Do 4pσ and 4fπ cross in LiHe⁴⁺?

An electron in ℝ³ has H = −½Δ − 3/r_A − 2/r_B in atomic units, with A and B fixed R apart. In ξ = (r_A+r_B)/R and η = (r_B−r_A)/R, the level 4pσ has axial angular momentum m = 0, 2 nodes in ξ and one node in η, and 4fπ has m = 1, no node in ξ and 2 nodes in η (the names are those of the united atom). Are their energies E(R) ever equal?

Bounds are rounded outwards (lower ones down, upper ones up). The column "apart by at least" and the percentage come from the printed bounds.

4pσ starts from charge 5's 4p as −25/32 − (5/16)R². 3sσ and 4pσ never cross, so at large R they end at −1/2 (n = 3 on A) and −9/32 (n = 4 on A), 4pσ with parabolic numbers n₁ = 2, n₂ = 1. There it is about −9/32 − 2/R + 4/R².
4fπ starts from charge 5's 4f as −25/32 − 0.01116R². 2pπ, 3dπ and 4fπ never cross, so at large R they end at −9/8 (n = 2 on A), −1/2 (n = 2 on B) and −1/2 (n = 3 on A) (in a tie B's state is lower, as it feels the larger neighbour), 4fπ with parabolic numbers n₁ = 0, n₂ = 1. There it is about −1/2 − 2/R − 3/R².
These series put 4pσ lower at small R and 4fπ lower at large R.

With E = −2p²/R², 2r_Ar_B(H−E) is the sum of X = −∂(ξ²−1)∂ + m²/(ξ²−1) + p²(ξ²−1) − 5Rξ on ξ > 1 and Y = −∂(1−η²)∂ + m²/(1−η²) + p²(1−η²) − Rη on |η| < 1. 4pσ pairs X's third eigenvalue α with Y's second β, and 4fπ the lowest with the third. As α + β grows with p and vanishes at the level, a level is above a trial energy exactly when its α + β > 0 there. On Laguerre and Legendre series, X and Y are diagonal plus a sum of squares. Dropping the squares beyond a cut gives exact floors under α and β, and zeroing the coefficients beyond it gives ceilings.
At R = 1.2 and p = 0.77, 4pσ has α ≤ −2.49 and β ≤ 2.40, so α + β ≤ −0.09; 4fπ has α ≥ −12.0 and β ≥ 12.3, so α + β ≥ 0.3. So 4pσ < −2(0.77/1.2)² < 4fπ.
At R = 2 and p = 1.25, 4pσ has α ≥ −2.83 and β ≥ 3.08, so α + β ≥ 0.25; 4fπ has α ≤ −13.5 and β ≤ 12.9, so α + β ≤ −0.6. So 4fπ < −2(1.25/2)² < 4pσ.
Hence they cross between 1.2 and 2. At 2, cuts at N Laguerre and L Legendre terms give:
N | L | 4fπ | 4pσ | apart by at least | time
4 | 4 | [−0.880, −0.823] | [−0.769, −0.767] | 0.054 | 10 ms
4 | 6 | [−0.8246, −0.8245] | [−0.7672, −0.7671] | 0.0573 | 9 ms

Bisecting [1.2, 2], with cuts that enclose each level to 1/30 of their difference before rounding:
R | 4pσ | 4fπ | lower | N, L (each the larger of the two levels')
1.5 | [−0.8091, −0.8090] | [−0.8065, −0.8064] | 4pσ | 4, 6
1.8 | [−0.784, −0.783] | [−0.818, −0.816] | 4fπ | 4, 5
1.6 | [−0.8008, −0.8007] | [−0.8101, −0.8097] | 4fπ | 4, 5
1.55 | [−0.8050, −0.8049] | [−0.8081, −0.8080] | 4fπ | 4, 6
1.52 | [−0.80742, −0.80740] | [−0.80708, −0.80706] | 4pσ | 5, 6
1.54 | [−0.8058, −0.8057] | [−0.8078, −0.8077] | 4fπ | 4, 6
1.53 | [−0.80659, −0.80658] | [−0.80741, −0.80739] | 4fπ | 5, 6
1.525 | [−0.80700, −0.80699] | [−0.80724, −0.80722] | 4fπ | 5, 7
A crossing lies in [1.52, 1.525], a range of 0.33%. The product RE falls as R grows, by the virial theorem, so the energy there is between 1.525×(−0.807)/1.52 ≥ −0.8097 and 1.52×(−0.80741)/1.525 ≤ −0.8047, using long cuts for 4pσ's floor at 1.525 and its ceiling at 1.52.

There, uncertified, 4pσ has kinetic energy 0.681, ⟨ξ⟩ = 2.84 and ⟨η⟩ = −0.27 in its eigenfunctions of X and Y, and 4fπ has 0.858, 3.59 and −0.03, so the slopes differ by 0.177/1.52 ≈ 0.12.

Since RE falls, on a stretch [x, y] the difference 4pσ − 4fπ is at least (y × 4pσ's floor at y − x × 4fπ's ceiling at x)/y:
on [3.11, 4], (3.11×0.86 − 4×0.63)/4 ≥ 0.0386;
on [2.64, 3.11], (2.64×0.84 − 3.11×0.69)/3.11 ≥ 0.0230;
on [2.35, 2.64], (2.35×0.83 − 2.64×0.72)/2.64 ≥ 0.0188;
on [2.15, 2.35], (2.15×0.83 − 2.35×0.739)/2.35 ≥ 0.0203;
on [2.01, 2.15], (2.01×0.824 − 2.15×0.755)/2.15 ≥ 0.0153;
on [2, 2.01], (2×0.824 − 2.01×0.767)/2.01 ≥ 0.0529.
That excludes a crossing from 2 to 4.